Ground-state bootstrap of two planar rotors with gear-like coupling

The angles φⱼ have period 2π, and nⱼ = −i ∂/∂φⱼ has no cut-off. H = n₁² + n₂² + V, with
  V = −cos φ₁ − cos φ₂ − 0.5 cos(2φ₁ + φ₂).
Bound the ground energy E₀ on both sides.

Bounds, including derived ones, are rounded outwards (lower ones down, upper ones up). Gaps and growth factors come from the printed numbers.

The ground state is invariant under (φ₁, φ₂) → (−φ₁, −φ₂). For an angle θ, write i[H, θ] = 2κm with [θ, m] = i, and V′ = i[m, V]. The stationarity of m sin tθ is the recursion 2κt⟨m cos tθ m⟩ = ⟨V′ sin tθ⟩ − ½κt³⟨cos tθ⟩. For instance, at t = 1:
  θ = 2φ₁ + φ₂: κ = 5, m = 0.4n₁ + 0.2n₂, V′ = 0.4 sin φ₁ + 0.2 sin φ₂ + 0.5 sin(2φ₁ + φ₂)
    ⟨m cos θ m⟩ = 0.025 + 0.01⟨cos 2φ₁⟩ + 0.02⟨cos(φ₁ + φ₂)⟩ − 0.25⟨cos(2φ₁ + φ₂)⟩ − 0.02⟨cos(3φ₁ + φ₂)⟩ − 0.01⟨cos(2φ₁ + 2φ₂)⟩ − 0.025⟨cos(4φ₁ + 2φ₂)⟩
  θ = φ₁: κ = 1, m = n₁, V′ = sin φ₁ + sin(2φ₁ + φ₂)
    ⟨m cos θ m⟩ = 0.25 − 0.25⟨cos φ₁⟩ − 0.25⟨cos 2φ₁⟩ + 0.25⟨cos(φ₁ + φ₂)⟩ − 0.25⟨cos(3φ₁ + φ₂)⟩
  θ = φ₂: κ = 1, m = n₂, V′ = sin φ₂ + 0.5 sin(2φ₁ + φ₂)
    ⟨m cos θ m⟩ = 0.25 − 0.25⟨cos φ₂⟩ + 0.125⟨cos 2φ₁⟩ − 0.25⟨cos 2φ₂⟩ − 0.125⟨cos(2φ₁ + 2φ₂)⟩

For a real periodic F, H is the local energy ε = (H exp F)/exp F plus a positive form in the operators ∂ⱼ − ∂ⱼF. Take
  F = 0.57 cos φ₁ + 0.59 cos φ₂ + 0.08 cos(2φ₁ + φ₂)
  ∂₁F = −0.57 sin φ₁ − 0.16 sin(2φ₁ + φ₂)
  ∂₂F = −0.59 sin φ₂ − 0.08 sin(2φ₁ + φ₂)
  ε = −0.3525 − 0.43 cos φ₁ − 0.41 cos φ₂ + 0.11525 cos 2φ₁ − 0.0912 cos(φ₁ + φ₂) + 0.17405 cos 2φ₂ − 0.1 cos(2φ₁ + φ₂) + 0.0912 cos(3φ₁ + φ₂) + 0.0472 cos(2φ₁ + 2φ₂) + 0.016 cos(4φ₁ + 2φ₂)
A sum of squares proves ε ≥ −1.08, so E₀ ≥ −1.08. With more harmonics,
  F = 0.84 cos φ₁ + 0.7 cos φ₂ − 0.04 cos 2φ₁ + 0.06 cos(φ₁ + φ₂) − 0.04 cos 2φ₂ + 0.06 cos(2φ₁ + φ₂)
  ε = −0.6168 − 0.1456 cos φ₁ − 0.2848 cos φ₂ + 0.1508 cos 2φ₁ + 0.0192 cos(φ₁ + φ₂) + 0.0096 cos(φ₁ − φ₂) + 0.085 cos 2φ₂ − 0.0672 cos 3φ₁ − 0.1496 cos(2φ₁ + φ₂) + 0.0048 cos(2φ₁ − φ₂) + 0.042 cos(φ₁ + 2φ₂) − 0.056 cos 3φ₂ + 0.0032 cos 4φ₁ + 0.096 cos(3φ₁ + φ₂) + 0.0456 cos(2φ₁ + 2φ₂) − 0.0048 cos(φ₁ + 3φ₂) + 0.0032 cos 4φ₂ − 0.0096 cos(4φ₁ + φ₂) + 0.0108 cos(3φ₁ + 2φ₂) − 0.0048 cos(2φ₁ + 3φ₂) + 0.009 cos(4φ₁ + 2φ₂)
Now ε ≥ −0.98, so E₀ ≥ −0.98.

At level L, an operator O combines products of up to L of V's exponentials, and of up to L − 1 with one nⱼ. Every state has ⟨O†O⟩ ≥ 0, and the ground state is stationary and has ⟨O†[H, O]⟩ ≥ 0 too. The least and greatest ⟨H⟩ that they allow bound E₀, by exactly checked semidefinite duals. The gap is from the lower bound to the best trial energy, relative to the energy gained from V, −E₀ ≈ 0.840.

L | operators | lower, from ⟨O†O⟩ alone | lower | upper | gap | seconds
1 | 9 | −0.999 | −0.952 | none | 0.13 | 0.05
2 | 35 | −0.853 | −0.8418 | −0.337 | 0.0020 | 0.3
3 | 85 | −0.8419 | −0.84009899 | −0.673 | 9.5×10⁻⁷ | 5

Trial states give E₀ ≤ −0.826 (a product state) and E₀ ≤ −0.84009819 (all |nⱼ| ≤ 15). The bootstrap's upper bound can't pass about −0.791, the ground energy with n shifted by (0.5, 0.5), whose commutators are the same. With constraints left out at level 2:

restriction | lower | distance from the best trial energy grows by
only multiples of one term's angle | −0.8459 | ×3.4
⟨O†[H, O]⟩ ≥ 0 only at level 1, stationarity kept | −0.852 | ×7.0
no product of two exponentials | −0.860 | ×12
no new operator uses 2φ₁ + φ₂ | −0.8460 | ×3.5
no new operator uses φ₂ | −0.874 | ×20

The constraints bound other means too. The last two columns are uncertified.

mean of | certified at level 2, with ⟨H⟩ ≤ the trial energy | an optimum of ⟨O†O⟩ ≥ 0 at level 1 | product state
cos(2φ₁ + φ₂) | [0.2183, 0.2266] | 0.28 | 0.17
cos φ₁ | [0.660, 0.686] | 0.74 | 0.67
cos φ₂ | [0.624, 0.656] | 0.63 | 0.64
n₁² | [0.304, 0.331] | 0.31 | 0.30
n₁n₂ | [0.0279, 0.0327] | 0.027 | 0 within 10⁻⁴
n₂² | [0.251, 0.286] | 0.21 | 0.26

O = 0.6 sin φ₁ − sin φ₂ − 0.1 sin(2φ₁ + φ₂) has zero mean, ⟨O[H, O]⟩ ≤ 0.822 and ⟨O²⟩ ≥ 0.573, so E₁ − E₀ ≤ 1.435 (diagonalization gives 1.284). Second-order perturbation theory gives −1.025, which is provably too low. The harmonic approximation min V + ½Σω, with min V ≈ −2.5 and ω ≈ 1.414, 2.646, gives −0.47, which is provably too high.